The best order of 6 unequal ions in a linear harmonic trap

6 classical particles move on the x axis: 3 of kind A (charge q = 2, trap energy 0.5x²), 2 of kind B (charge q = 3, trap energy 0.5x²) and 1 of kind C (charge q = 3, trap energy x²). A pair at distance r adds qq′/r. Find the order in the ground state, and enclose its energy E₀.

Bounds, including the cost of other orders, are rounded outwards (lower ones down, upper ones up), and the closest rival's energy down and its slack up. Percentages come from the printed bounds.

Clusters first. Write each trap energy as kx²/2. The k total 7, so Lagrange's identity bounds the trap energy below by Σ_pairs kk′r²/14, and each pair can be minimized alone.
pair | number | energy | best r | minimum
AA | 3 | (1/14)r² + 4/r | 3.037 | 1.9759
AB | 6 | (1/14)r² + 6/r | 3.476 | 2.5892
AC | 3 | (1/7)r² + 6/r | 2.759 | 3.2621
BB | 1 | (1/14)r² + 9/r | 3.979 | 3.3928
BC | 2 | (1/7)r² + 9/r | 3.158 | 4.2746
So E₀ ≥ 43.19. The sum of a triple's three such pair energies has the minimum (certified as below) AAA 6.614 (×1), AAB 7.844 (×6), ACA 9.110 (×3), BAB 9.235 (×3), ACB 10.725 (×6), BCB 12.499 (×1). Each pair lies in 4 triples, and dividing the total by 4 gives E₀ ≥ 46.39. The 15 clusters of 4, divided by 6, give 49.52. The 6 clusters of 5, divided by 4, give 51.70.

In a fixed order each pair energy is convex in x′ − x, so it lies above its tangent at trial positions, a constant force qq′/r². The particles then decouple. With G the net force on one from the others, minimizing kx²/2 − Gx gives E ≥ E_trial − Σ (kx − G)²/(2k) for that whole order. Take BAACAB at −3.7, −2, −0.8, 0.5, 1.9, 3.6. For each later particle, a row gives the distance, the pair energy and the force on that particle.
B₁ | 1.7, 3.5294, 2.076 | 2.9, 2.069, 0.713 | 4.2, 2.1429, 0.51 | 5.6, 1.0714, 0.191 | 7.3, 1.2329, 0.169
A₂ | 1.2, 3.3333, 2.778 | 2.5, 2.4, 0.96 | 3.9, 1.0256, 0.263 | 5.6, 1.0714, 0.191
A₃ | 1.3, 4.6154, 3.55 | 2.7, 1.4815, 0.549 | 4.4, 1.3636, 0.31
C₄ | 1.4, 4.2857, 3.061 | 3.1, 2.9032, 0.937
A₅ | 1.7, 3.5294, 2.076
particle | G | kx | slack
B₁ | −3.659 | −3.7 | 0.00084
A₂ | −2.116 | −2 | 0.0067
A₃ | −0.918 | −0.8 | 0.0070
C₄ | 1.022 | 1 | 0.00012
A₅ | 1.988 | 1.9 | 0.0039
B₆ | 3.683 | 3.6 | 0.0034
The rows' pair energies sum to 10.0456 + 7.8303 + 7.4605 + 7.1889 + 3.5294, and the trap adds 17.7000. The minimum for BAACAB is therefore in [53.732, 53.755].

trial for BAACAB | lower | upper | gap/E₀
equal spacing 1.5 from −3.85, matched to the equilibrium | 50.4 | 54.4 | 7.4%
equilibrium rounded to 0.1 | 53.732 | 53.755 | 0.043%
equilibrium rounded to 0.01 | 53.7484 | 53.7508 | 0.0045%
equilibrium rounded to 0.001 | 53.750567 | 53.750584 | 3.2×10⁻⁵%
Measured from the final upper bound, the cluster bounds leave 20%, 14%, 7.9% and 3.8%.

The closest rival, BAAACB, taken at −3.8, −2.1, −0.9, 0.2, 1.5, 3.5, has the unbalanced forces 0.146, −0.012, −0.266, 0.136, 0.125, −0.029, so it can't go below its energy less its slack, 54.498 − 0.060 = 54.438. Certifying all 30 orders (up to reflection) at their equilibria, in interval arithmetic, took 0.04 s. The table has the lowest 14 and the highest two.
rank | order | spacings | E, at least
1 | BAACAB | 1.68, 1.21, 1.32, 1.42, 1.71 | 53.750581
2 | BAAACB | 1.67, 1.19, 1.12, 1.30, 1.99 | 54.492
3 | ABCAAB | 1.52, 1.63, 1.32, 1.20, 1.68 | 55.26
4 | ABACAB | 1.50, 1.41, 1.32, 1.42, 1.71 | 55.26
5 | AAACBB | 1.36, 1.19, 1.32, 1.64, 1.86 | 55.38
6 | AACABB | 1.38, 1.40, 1.32, 1.41, 1.84 | 55.43
7 | AABCAB | 1.35, 1.34, 1.50, 1.41, 1.70 | 56.01
8 | ABAACB | 1.49, 1.39, 1.13, 1.30, 1.98 | 56.02
9 | AACBAB | 1.38, 1.40, 1.50, 1.36, 1.67 | 56.08
10 | ACAABB | 1.63, 1.29, 1.12, 1.39, 1.83 | 56.20
11 | AABACB | 1.34, 1.32, 1.30, 1.30, 1.98 | 56.77
12 | ABACBA | 1.50, 1.41, 1.32, 1.63, 1.52 | 56.80
13 | ACABAB | 1.63, 1.29, 1.30, 1.34, 1.66 | 56.86
14 | AAABCB | 1.34, 1.16, 1.28, 1.47, 1.98 | 56.98
29 | AAABBC | 1.32, 1.15, 1.26, 1.46, 1.47 | 61.01
30 | AABBAC | 1.32, 1.30, 1.46, 1.26, 1.32 | 61.13
The first equilibrium's energy is at most 53.750582. So 53.750581 ≤ E₀ ≤ 53.750582, and the ground state is BAACAB. Any inequivalent order costs at least 0.74 more, about 1.4% of E₀.